Density-matrix bounds for SiNO⁻ as O–N–Si bends, (8e, 6o)

The model geometry is linear, with these bond lengths in Å: N–O 1.22; Si–N 1.61. From there the angle O–N–Si is set to θ = 90°, 105°, 120°, 135°, 150°, 165° and 180°. At each point H is the Coulomb Hamiltonian of 8 electrons in the 6 natural orbitals of a ¹A′ CASSCF/cc-pVDZ solution, with 11 inner orbitals (10 a′, 1 a″) kept full. This finite model is defined by its integrals in double precision, and its lower bounds say nothing about the continuum.

Orbitals at 165° (Cs labels; main atomic weights):
1 (a′): in-plane π(N–O); O 2p 60%, N 2p 38%
2 (a″): π(N–O); O 2p 60%, N 2p 39%
3 (a″): mixed π; Si 3p 49%, O 2p 26%
4 (a′): mixed; Si 3p 47%, N 2p 26%
5 (a′): in-plane π*(N–O, Si–N); Si 3p 49%, N 2p 35%
6 (a″): π*(N–O, Si–N); Si 3p 49%, N 2p 36%

E(θ) is H's lowest singlet eigenvalue, in millihartree (mEh) from −418.128 hartree. The correlation energy will mean its depth below the restricted Hartree–Fock solution of H that is reached from Φ, the closed-shell determinant of these orbitals with most weight in that state. How do the lower bounds hold up along this path, and do MP2 or coupled cluster fall below them?

Energy bounds are rounded outwards (lower ones down, upper ones up), and MP2, CCSD and CCSD(T) energies towards E. The bounds' gaps, and the percentages that follow, come from the printed numbers.

⟨H⟩ is linear in the one- and two-electron density matrices (the moments), so its minimum under conditions that every state obeys is a lower bound, here certified in interval arithmetic. The minimizing moments are called the optimum. With annihilators a, occupations n = a†a and their total N, ⟨B†B⟩ ≥ 0 for any linear combination B of monomials aa (D), a†a† (Q) or a†a (G). For aaa (T1) or a†aa (T2), the three-electron terms cancel in ⟨B†B + BB†⟩ ≥ 0. The moments are spin-invariant, and obey the sum rules ⟨X(N − 8)⟩ = ⟨XS_z⟩ = 0 for X = 1 or a†a.

Full CI gives the trial state Ψ (¹A′), which is numerically exact, so the gaps below are the lower bounds' own slack.
θ | natural occupations | weight of Φ | correlation energy | E ≤
90° | 1.99 1.98 1.89 1.86 0.16 0.12 | 0.87 | 89.5 | −18.136
105° | 1.99 1.97 1.85 1.78 0.23 0.17 | 0.81 | 92.9 | −10.445
120° | 1.98 1.97 1.83 1.72 0.30 0.20 | 0.77 | 92.5 | −25.231
135° | 1.98 1.97 1.87 1.84 0.19 0.16 | 0.84 | 106 | −65.877
150° | 1.97 1.97 1.88 1.87 0.15 0.14 | 0.86 | 107 | −91.794
165° | 1.98 1.98 1.89 1.89 0.14 0.13 | 0.87 | 105 | −105.881
180° | 1.98 1.98 1.89 1.89 0.13 0.13 | 0.88 | 104 | −110.332

Lower bounds, with each gap as a share of the correlation energy:
θ | DQ | DQG | DQG+T1 | DQG+T1+T2
90° | −220 (226%) | −23.84 (6.4%) | −22.20 (4.5%) | −18.658 (0.58%)
105° | −252 (260%) | −17.75 (7.9%) | −15.28 (5.2%) | −11.034 (0.63%)
120° | −264 (258%) | −32.57 (7.9%) | −30.70 (5.9%) | −26.002 (0.83%)
135° | −295 (216%) | −72.28 (6.0%) | −71.11 (4.9%) | −66.830 (0.90%)
150° | −315 (209%) | −97.67 (5.5%) | −96.80 (4.7%) | −92.810 (0.95%)
165° | −325 (209%) | −111.44 (5.3%) | −110.69 (4.6%) | −106.895 (0.97%)
180° | −328 (209%) | −115.77 (5.2%) | −115.06 (4.5%) | −111.336 (0.97%)
mean seconds | 0.05 | 0.09 | 0.1 | 0.7

Next is the DQG optimum, uncertified. An eigenvalue is the least value of a condition's mean square over B with coefficients of norm 1 (– if above −10⁻⁵).
θ | DQG gap | largest difference from Ψ's occupations | T1 eigenvalue | T2 eigenvalue | gap closed by T1
90° | 5.704 | 0.022 | −0.015 | −0.024 | 29%
105° | 7.305 | 0.030 | −0.020 | −0.035 | 34%
120° | 7.339 | 0.020 | −0.021 | −0.040 | 25%
135° | 6.403 | 0.021 | −0.012 | −0.019 | 18%
150° | 5.876 | 0.017 | −0.0083 | −0.013 | 15%
165° | 5.559 | 0.016 | −0.0067 | −0.010 | 13%
180° | 5.438 | 0.015 | −0.0063 | −0.0093 | 13%

At 105°, Ψ has the leading weights |222200⟩ 0.814, |222020⟩ 0.063, |221111⟩ 0.045 (digits are occupations of that point's natural orbitals, in order). The DQG optimum violates T2, for example on orbitals 3 [mixed π], 4 [in-plane π*(N–O)], 5 [nonbonding] and 6 [π*(N–O, Si–N)]. Take B₁ = a†₄↓a₄↑a₃↑ and B₂ = a†₆↓a₅↑a₄↑ (braces are anticommutators).
rounded mean of | Ψ | DQG
{B₁†, B₁} = n₃↑n₄↑(1−n₄↓) + (1−n₃↑)(1−n₄↑)n₄↓ = n₄↓ + n₃↑n₄↑ − n₃↑n₄↓ − n₄↑n₄↓ | 0.013 | 0.005
{B₂†, B₂} = n₄↑n₅↑(1−n₆↓) + (1−n₄↑)(1−n₅↑)n₆↓ | 0.006 | −0.001
{B₁†, B₂} = −[n₄↑ + (1−n₄↑)]a†₃↑a†₆↓a₅↑a₄↓ = −a†₃↑a†₆↓a₅↑a₄↓ | −0.005 | −0.012
The last column's −0.001 for B₂ is already impossible, and the cross term makes it worse. For B = B₁ + B₂, ⟨B†B + BB†⟩ = 0.005 − 0.001 − 2×0.012 = −0.020, against 0.009 in Ψ. Alone, this 2×2 block, the better of two tried, gives E ≥ −17.28, closing 6.4% of the gap.

At 120°, where the DQG gap is largest in mEh, Ψ has the leading weights |222200⟩ 0.774, |222020⟩ 0.089, |221111⟩ 0.050. The DQG optimum violates T2, for example on orbitals 3 [mixed π], 4 [mixed], 5 [in-plane π*(N–O, Si–N)] and 6 [π*(N–O, Si–N)]. Take B₁ = a†₄↓a₄↑a₃↑ and B₂ = a†₆↓a₅↑a₄↑.
rounded mean of | Ψ | DQG
{B₁†, B₁} = n₃↑n₄↑(1−n₄↓) + (1−n₃↑)(1−n₄↑)n₄↓ = n₄↓ + n₃↑n₄↑ − n₃↑n₄↓ − n₄↑n₄↓ | 0.010 | 0.005
{B₂†, B₂} = n₄↑n₅↑(1−n₆↓) + (1−n₄↑)(1−n₅↑)n₆↓ | 0.008 | 0.002
{B₁†, B₂} = −[n₄↑ + (1−n₄↑)]a†₃↑a†₆↓a₅↑a₄↓ = −a†₃↑a†₆↓a₅↑a₄↓ | 0.003 | 0.013
In the last column the cross term's size exceeds the Cauchy–Schwarz limit √(0.005×0.002) = 0.003. For B = B₁ − B₂, ⟨B†B + BB†⟩ = 0.005 + 0.002 − 2×0.013 = −0.019, against 0.012 in Ψ. Alone, this 2×2 block gives E ≥ −32.37, closing 2.7% of the gap.

That optimum also violates T1, for example on orbitals 3 [mixed π], 4 [mixed], 5 [in-plane π*(N–O, Si–N)] and 6 [π*(N–O, Si–N)]. Take B₁ = a₆↑a₅↑a₄↓ and B₂ = a₆↓a₆↑a₃↑.
rounded mean of | Ψ | DQG
{B₁†, B₁} = n₄↓n₅↑n₆↑ + (1−n₄↓)(1−n₅↑)(1−n₆↑) = 1 − n₄↓ − n₅↑ − n₆↑ + n₄↓n₅↑ + n₄↓n₆↑ + n₅↑n₆↑ | 0.014 | 0.011
{B₂†, B₂} = n₃↑n₆↑n₆↓ + (1−n₃↑)(1−n₆↑)(1−n₆↓) | 0.010 | 0.005
{B₁†, B₂} = −[n₆↑ + (1−n₆↑)]a†₄↓a†₅↑a₆↓a₃↑ = −a†₄↓a†₅↑a₆↓a₃↑ | 0.003 | 0.013
In the last column the cross term's size exceeds the Cauchy–Schwarz limit √(0.011×0.005) = 0.007. For B = B₁ − B₂, ⟨B†B + BB†⟩ = 0.011 + 0.005 − 2×0.013 = −0.010, against 0.018 in Ψ. Alone, this 2×2 block gives E ≥ −32.50, closing 1.0% of the gap.

At 165°, Ψ has the leading weights |222200⟩ 0.874, |221111⟩ 0.037, |222020⟩ 0.029. The DQG optimum violates T2, for example on orbitals 1 [in-plane π(N–O)], 2 [π(N–O)], 3 [mixed π], 4 [mixed], 5 [in-plane π*(N–O, Si–N)] and 6 [π*(N–O, Si–N)]. Take B₁ = a†₃↓a₆↑a₄↑, B₂ = a†₆↓a₆↑a₅↑ and B₃ = a†₂↓a₆↑a₁↑.
rounded mean of | Ψ | DQG
{B₁†, B₁} = (1−n₃↓)n₄↑n₆↑ + n₃↓(1−n₄↑)(1−n₆↑) = n₃↓ − n₃↓n₄↑ − n₃↓n₆↑ + n₄↑n₆↑ | 0.0587 | 0.0697
{B₂†, B₂} = n₅↑n₆↑(1−n₆↓) + (1−n₅↑)(1−n₆↑)n₆↓ | 0.0167 | 0.0154
{B₃†, B₃} = n₁↑(1−n₂↓)n₆↑ + (1−n₁↑)n₂↓(1−n₆↑) | 0.0100 | 0.0127
{B₁†, B₂} = [n₆↑ + (1−n₆↑)]a†₄↑a†₆↓a₅↑a₃↓ = a†₄↑a†₆↓a₅↑a₃↓ | 0.0245 | 0.0317
{B₁†, B₃} = [n₆↑ + (1−n₆↑)]a†₂↓a†₄↑a₃↓a₁↑ = a†₂↓a†₄↑a₃↓a₁↑ | 0.0010 | 0.0007
{B₂†, B₃} = [n₆↑ + (1−n₆↑)]a†₂↓a†₅↑a₆↓a₁↑ = a†₂↓a†₅↑a₆↓a₁↑ | −0.0069 | −0.0072
For B = B₁ − 2B₂ − B₃, the last column gives ⟨B†B + BB†⟩ = 0.0697 + 4×0.0154 + 0.0127 − 4×0.0317 − 2×0.0007 − 4×0.0072 = −0.0130, against 0.0079 in Ψ. Alone, this 3×3 block gives E ≥ −111.35, closing 1.6% of the gap.

That optimum also violates T1, for example on orbitals 1 [in-plane π(N–O)], 3 [mixed π], 4 [mixed], 5 [in-plane π*(N–O, Si–N)] and 6 [π*(N–O, Si–N)]. Take B₁ = a₄↑a₁↓a₁↑, B₂ = a₆↓a₆↑a₄↑, B₃ = a₆↑a₅↑a₃↓ and B₄ = a₅↓a₅↑a₄↑, with {B₁†, B₃} = 0.
rounded mean of | Ψ | DQG
{B₁†, B₁} = n₁↑n₁↓n₄↑ + (1−n₁↑)(1−n₁↓)(1−n₄↑) = 1 − n₁↑ − n₁↓ − n₄↑ + n₁↑n₁↓ + n₁↑n₄↑ + n₁↓n₄↑ | 0.9255 | 0.9197
{B₂†, B₂} = n₄↑n₆↑n₆↓ + (1−n₄↑)(1−n₆↑)(1−n₆↓) | 0.0637 | 0.0749
{B₃†, B₃} = n₃↓n₅↑n₆↑ + (1−n₃↓)(1−n₅↑)(1−n₆↑) | 0.0154 | 0.0165
{B₄†, B₄} = n₄↑n₅↑n₅↓ + (1−n₄↑)(1−n₅↑)(1−n₅↓) | 0.0070 | 0.0067
{B₁†, B₂} = [n₄↑ + (1−n₄↑)]a†₁↑a†₁↓a₆↓a₆↑ = a†₁↑a†₁↓a₆↓a₆↑ | −0.0051 | −0.0085
{B₁†, B₄} = [n₄↑ + (1−n₄↑)]a†₁↑a†₁↓a₅↓a₅↑ = a†₁↑a†₁↓a₅↓a₅↑ | −0.0590 | −0.0680
{B₂†, B₃} = −[n₆↑ + (1−n₆↑)]a†₄↑a†₆↓a₅↑a₃↓ = −a†₄↑a†₆↓a₅↑a₃↓ | −0.0245 | −0.0317
{B₂†, B₄} = [n₄↑ + (1−n₄↑)]a†₆↑a†₆↓a₅↓a₅↑ = a†₆↑a†₆↓a₅↓a₅↑ | 0.0078 | 0.0053
{B₃†, B₄} = [n₅↑ + (1−n₅↑)]a†₃↓a†₆↑a₅↓a₄↑ = a†₃↓a†₆↑a₅↓a₄↑ | −0.0030 | −0.0056
For B = B₁ + 3B₂ + 8B₃ + 10B₄, the last column gives ⟨B†B + BB†⟩ = 0.9197 + 9×0.0749 + 64×0.0165 + 100×0.0067 − 6×0.0085 − 20×0.0680 − 48×0.0317 + 60×0.0053 − 160×0.0056 = −0.1908, against 0.7858 in Ψ. Alone, this 4×4 block gives E ≥ −111.42, closing 0.4% of the gap.

MP2, CCSD (iterated from the CISD amplitudes) and CCSD(T) are floating-point values for the same H, on the restricted Hartree–Fock solution that Φ relaxes to.
θ | HOMO–LUMO gap (hartree) | MP2 | CCSD | CCSD(T)
90° | 0.38 | 6.9 | −10.2 | −16.34
105° | 0.31 | 35.4 | 6.6 | −7.6
120° | 0.29 | 30.4 | −10.8 | −22.3
135° | 0.34 | −33.2 | −53.8 | −63.1
150° | 0.39 | −75.5 | −81.1 | −89.3
165° | 0.42 | −93.5 | −95.8 | −103.6
180° | 0.43 | −98.5 | −100.5 | −108.2
All the values shown lie above the upper bounds, and so above E.

One point's lower bound and another's upper bound enclose E(105°) − E(180°), which the trial energies put at 99.887.
conditions | at least | at most | width over that
DQG | −17.75 − (−110.332) = 92.582 | −10.445 − (−115.77) = 105.325 | 13%
DQG+T1 | −15.28 − (−110.332) = 95.052 | −10.445 − (−115.06) = 104.615 | 9.6%
DQG+T1+T2 | −11.034 − (−110.332) = 99.298 | −10.445 − (−111.336) = 100.891 | 1.6%
DQG+T1+T2 proves that 180° is the lowest of these points in this orbital space, whereas DQG+T1 cannot rule out 165°.